A ladder of bounds on the lowest ¹A′, ³A′ and ³A″ levels of He₂H³⁺ (isosceles triangle with apex angle 90°, R = 1.25 bohr)

Two electrons move in the continuum around fixed nuclei: He(1) and H are each a distance R from He(2), at an angle of 90°, where R = 1.25. In atomic units Ĥ = h₁ + h₂ + 1/r₁₂, with h = −∇²/2 − 2/r_He(1) − 2/r_He(2) − 1/r_H. Energies omit the nuclear repulsion, 2/1.25 + 4/1.25 + 2/1.768 ≈ 5.931. The point group is Cs, with He(1) at (0.79, 0, 0), He(2) at (−0.40, −0.40, 0) and H at (−0.79, 0.79, 0). In each of the sectors ¹A′ (totally symmetric), ³A′ and ³A″ (transforming like z), the levels are E₀ ≤ E₁ ≤ …, with each multiplet counted once. Enclose E₀.

Bounds are rounded outwards (lower ones and ρ down, upper ones up). Percentage gaps come from the printed numbers.

The simplest bound unites the centres. With the hydrogen-like g_A = −∇²/2 − 5/r_A, h = (2/5)g_He(1) + (2/5)g_He(2) + (1/5)g_H, so dropping the repulsion and filling each g's shells gives at least −25 for singlets (1s²) and −15.625 for triplets (1s 2s). The states of h below −0.57 are counted by the eigenvalues above 1 of its Birman–Schwinger kernel. Expanding that in 1950 Sturmians, with a bound on the rest, shows that eigenvalue number 31 is at most 0.968, so there are only 30: 20×a′ + 10×a″. Gaussian orbitals |i⟩ approximate those, and 5×a′ + 3×a″ more allow for correlation. Bounds on their residuals prove h ≥ Σ eᵢ|i⟩⟨i| − 0.57(1 − P), where P projects on all 38. These are the main ones used below, with their radius about the centre of charge, their mean inverse distance from each kind of centre (which shows where they sit) and their e:

orbital | √⟨r²⟩ | ⟨1/r_He(1)⟩ | ⟨1/r_He(2)⟩ | ⟨1/r_H⟩ | e
1a′ | 0.881 | 1.36 | 1.64 | 0.78 | −4.707
2a′ | 1.13 | 1.62 | 1.30 | 0.70 | −3.443
3a′ | 1.44 | 0.67 | 0.90 | 1.22 | −2.579
1a″ | 1.57 | 0.72 | 0.77 | 0.61 | −2.200
4a′ | 2.1 | 0.59 | 0.69 | 0.52 | −1.837
5a′ | 2.2 | 0.66 | 0.54 | 0.62 | −1.533
2a″ | 2.3 | 0.54 | 0.52 | 0.49 | −1.355
3a″ | 2.5 | 0.45 | 0.49 | 0.47 | −1.269
4a″ | 3.4 | 0.39 | 0.41 | 0.35 | −1.103

¹A′ has 25·26/2 (a′⊗a′) + 13·14/2 (a″⊗a″) = 416 configurations. ³A′ has 25·24/2 (a′⊗a′) + 13·12/2 (a″⊗a″) = 378 configurations. ³A″ has 25·13 (a′⊗a″) = 325 configurations. Without repulsion a configuration has its bare energy, the sum of its e. A state with an electron outside P is only known to lie above −4.707 − 0.57 = −5.277, a ceiling on every bound from these orbitals. Bazley's projection restores part of the repulsion: by Cauchy–Schwarz, 1/r₁₂ is at least the operator that is (Q r₁₂ Q)⁻¹ on a set Q of configurations and 0 elsewhere, so that replacement lowers every level.

Alone in Q, a configuration is lifted by 1/⟨r₁₂⟩, which is less than its true ⟨1/r₁₂⟩, while the others stay at their bare energies. The lowest few are:

sector | configuration | bare | ⟨r₁₂⟩ | bare + 1/⟨r₁₂⟩ | ⟨1/r₁₂⟩
¹A′ | (1a′)² | −4.707 − 4.707 = −9.414 | 1.112 | −8.51 | 1.18
¹A′ | 1a′ 2a′ | −4.707 − 3.443 = −8.150 | 1.014 | −7.16 | 1.34
¹A′ | 1a′ 3a′ | −4.707 − 2.579 = −7.286 | 1.495 | −6.62 | 0.879
¹A′ | (2a′)² | −3.443 − 3.443 = −6.886 | 1.392 | −6.17 | 1.03
³A′ | 1a′ 2a′ | −4.707 − 3.443 = −8.150 | 1.562 | −7.51 | 0.728
³A′ | 1a′ 3a′ | −4.707 − 2.579 = −7.286 | 1.724 | −6.71 | 0.669
³A′ | 1a′ 4a′ | −4.707 − 1.837 = −6.544 | 2.140 | −6.08 | 0.546
³A′ | 1a′ 5a′ | −4.707 − 1.533 = −6.240 | 2.268 | −5.80 | 0.523
³A″ | 1a′ 1a″ | −4.707 − 2.200 = −6.907 | 1.761 | −6.34 | 0.662
³A″ | 1a′ 2a″ | −4.707 − 1.355 = −6.062 | 2.339 | −5.63 | 0.504
³A″ | 1a′ 3a″ | −4.707 − 1.269 = −5.976 | 2.502 | −5.58 | 0.467
³A″ | 1a′ 4a″ | −4.707 − 1.103 = −5.810 | 3.270 | −5.50 | 0.376

With Q made of all configurations of the lowest orbitals (21 s in all), each sector's first two levels are bounded as follows:

orbitals | size of Q in ¹A′ | E₀ ≥ | E₁ ≥ | size of Q in ³A′ | E₀ ≥ | E₁ ≥ | size of Q in ³A″ | E₀ ≥ | E₁ ≥
1 | 1 | −8.516 | −8.150 | 0 | −8.150 | −7.286 | 0 | −6.907 | −6.062
2 | 3 | −8.484 | −7.286 | 1 | −7.510 | −7.286 | 0 | −6.907 | −6.062
3 | 6 | −8.474 | −7.158 | 3 | −7.509 | −6.705 | 0 | −6.907 | −6.062
4 | 7 | −8.470 | −7.158 | 3 | −7.509 | −6.705 | 3 | −6.339 | −6.062
6 | 16 | −8.448 | −7.143 | 10 | −7.496 | −6.694 | 5 | −6.332 | −6.062
9 | 31 | −8.445 | −7.119 | 22 | −7.487 | −6.692 | 14 | −6.327 | −5.976
13 | 55 | −8.441 | −7.118 | 42 | −7.487 | −6.680 | 36 | −6.313 | −5.632
30 | 265 | −8.431 | −7.106 | 235 | −7.480 | −6.674 | 200 | −6.307 | −5.621
34 | 331 | −8.423 | −7.078 | 297 | −7.469 | −6.671 | 264 | −6.303 | −5.613
38 | 416 | −8.385 | −7.031 | 378 | −7.453 | −6.661 | 325 | −6.288 | −5.612

For a normalized ψ of K symmetrized correlated Gaussians, λ = ⟨Ĥ⟩ is an upper bound and r = (Ĥ − λ)ψ is the residual. If λ < ρ ≤ E₁, then (Ĥ − E₀)(Ĥ − ρ) ≥ 0, which gives Temple's E₀ ≥ λ − ‖r‖²/(ρ − λ). Even with half its kinetic energy, h is certified to stay above −6.8. So with T the electrons' kinetic energy and any s > 0, Ĥ + c ≥ (T + s)/2 for c = 13.6 + s/2. Dividing the product by Ĥ + c discounts the residual's short wavelengths, and gives the weighted bound E₀ ≥ λ − μ(ρ + c)/(ρ − λ) for a certified μ ≥ 2⟨r|(T + s)⁻¹|r⟩. Both norms are rounded up far enough to cover the rounding of λ.

¹A′ has ρ = −7.031, s = 2 and c = 14.6:

K | λ | ‖r‖² | μ | Temple's bound | weighted bound | seconds
4 | −8.219 | 8.32 | 0.230 | −15.23 | −9.685 | 0.2
8 | −8.289 | 5.57 | 0.0936 | −12.72 | −8.853 | 0.3
16 | −8.321 | 3.25 | 0.0247 | −10.85 | −8.466 | 0.7
32 | −8.3302 | 2.02 | 0.00534 | −9.89 | −8.3614 | 1.5
64 | −8.33211 | 0.828 | 0.000829 | −8.969 | −8.33694 | 3.5
128 | −8.332385 | 0.382 | 9.08×10⁻⁵ | −8.626 | −8.332914 | 11
256 | −8.3324145 | 0.136 | 1.13×10⁻⁵ | −8.437 | −8.3324803 | 38

In the last row ρ − λ = 1.3014145, so the weighted bound subtracts 1.13×10⁻⁵·7.569/1.3014145 ≤ 0.0000658.

³A′ has ρ = −6.661, s = 2 and c = 14.6:

K | λ | ‖r‖² | μ | Temple's bound | weighted bound | seconds
4 | −7.318 | 8.66 | 0.213 | −20.5 | −9.892 | 0.1
8 | −7.392 | 6.74 | 0.0911 | −16.62 | −8.382 | 0.3
16 | −7.427 | 3.97 | 0.0258 | −12.61 | −7.695 | 0.6
32 | −7.4368 | 2.05 | 0.00471 | −10.08 | −7.4850 | 1.6
64 | −7.43855 | 0.839 | 0.000707 | −8.52 | −7.44577 | 3.6
128 | −7.438793 | 0.392 | 8.70×10⁻⁵ | −7.943 | −7.439682 | 11
256 | −7.438821 | 0.163 | 1.27×10⁻⁵ | −7.649 | −7.438951 | 39

In the last row ρ − λ = 0.777821, so the weighted bound subtracts 1.27×10⁻⁵·7.939/0.777821 ≤ 0.000130.

³A″ has ρ = −5.612, s = 5 and c = 16.1:

K | λ | ‖r‖² | μ | Temple's bound | weighted bound | seconds
4 | −6.196 | 4.47 | 0.111 | −13.86 | −8.190 | 0.2
8 | −6.251 | 2.96 | 0.0365 | −10.89 | −6.851 | 0.5
16 | −6.269 | 1.81 | 0.0104 | −9.03 | −6.436 | 1.0
32 | −6.2752 | 1.01 | 0.00240 | −7.80 | −6.3132 | 2.3
64 | −6.27625 | 0.520 | 0.000608 | −7.060 | −6.28585 | 5.6
128 | −6.27649 | 0.227 | 0.000125 | −6.619 | −6.27847 | 17
256 | −6.276544 | 0.0963 | 2.94×10⁻⁵ | −6.422 | −6.277008 | 62

In the last row ρ − λ = 0.664544, so the weighted bound subtracts 2.94×10⁻⁵·10.488/0.664544 ≤ 0.000464.

Here are the lower bounds together. In brackets is each one's gap to the best upper bound, relative to the ionization energy (the ion's ground energy, from a separate trial function, less this level's upper bound: −4.706 + 8.332 = 3.626 for ¹A′, −4.706 + 7.438 = 2.732 for ³A′, −4.706 + 6.276 = 1.570 for ³A″).

method | ¹A′ | ³A′ | ³A″
united centres | −25 (460%) | −15.625 (300%) | −15.625 (595%)
bare | −9.414 (30%) | −8.150 (26%) | −6.907 (40%)
Bazley, one configuration | −8.516 (5.1%) | −7.510 (2.6%) | −6.340 (4.0%)
Bazley, 38 orbitals | −8.385 (1.5%) | −7.453 (0.52%) | −6.288 (0.73%)
Temple | −8.437 (2.9%) | −7.649 (7.7%) | −6.422 (9.3%)
weighted | −8.3324803 (0.0018%) | −7.438951 (0.0048%) | −6.277008 (0.030%)
E₀ ∈ | [−8.3324803, −8.3324145] | [−7.438951, −7.438821] | [−6.277008, −6.276544]

³A′ − ¹A′ is in [0.8934635, 0.8936593], and the first row whose bound on ³A′ proves that order is "bare". ³A″ − ¹A′ is in [2.0554065, 2.0559363], and the first row whose bound on ³A″ proves that order is "bare". Adding at least 5.931 for the centres puts ¹A′ above −2.402, at least 1.598 above separated ground-state He⁺ + He⁺ + H⁺ (−2 − 2 = −4). Adding at least 5.931 for the centres puts ³A′ above −1.508, at least 2.492 above separated ground-state He⁺ + He⁺ + H⁺. The lowest triplet is ³A′, as the same methods give ³A″ ≥ −6.277008. The last trial functions have these means, which are not bounds (Σ runs over the electrons, and equivalent centres are averaged):

state | kinetic energy | r₁₂ | 1/r₁₂ | Σ1/r_He(1) | Σ1/r_He(2) | Σ1/r_H
¹A′ | 3.748 | 1.28 | 0.986 | 2.705 | 3.051 | 1.554
³A′ | 4.877 | 1.65 | 0.688 | 2.908 | 2.852 | 1.484
³A″ | 3.108 | 1.95 | 0.596 | 2.012 | 2.301 | 1.354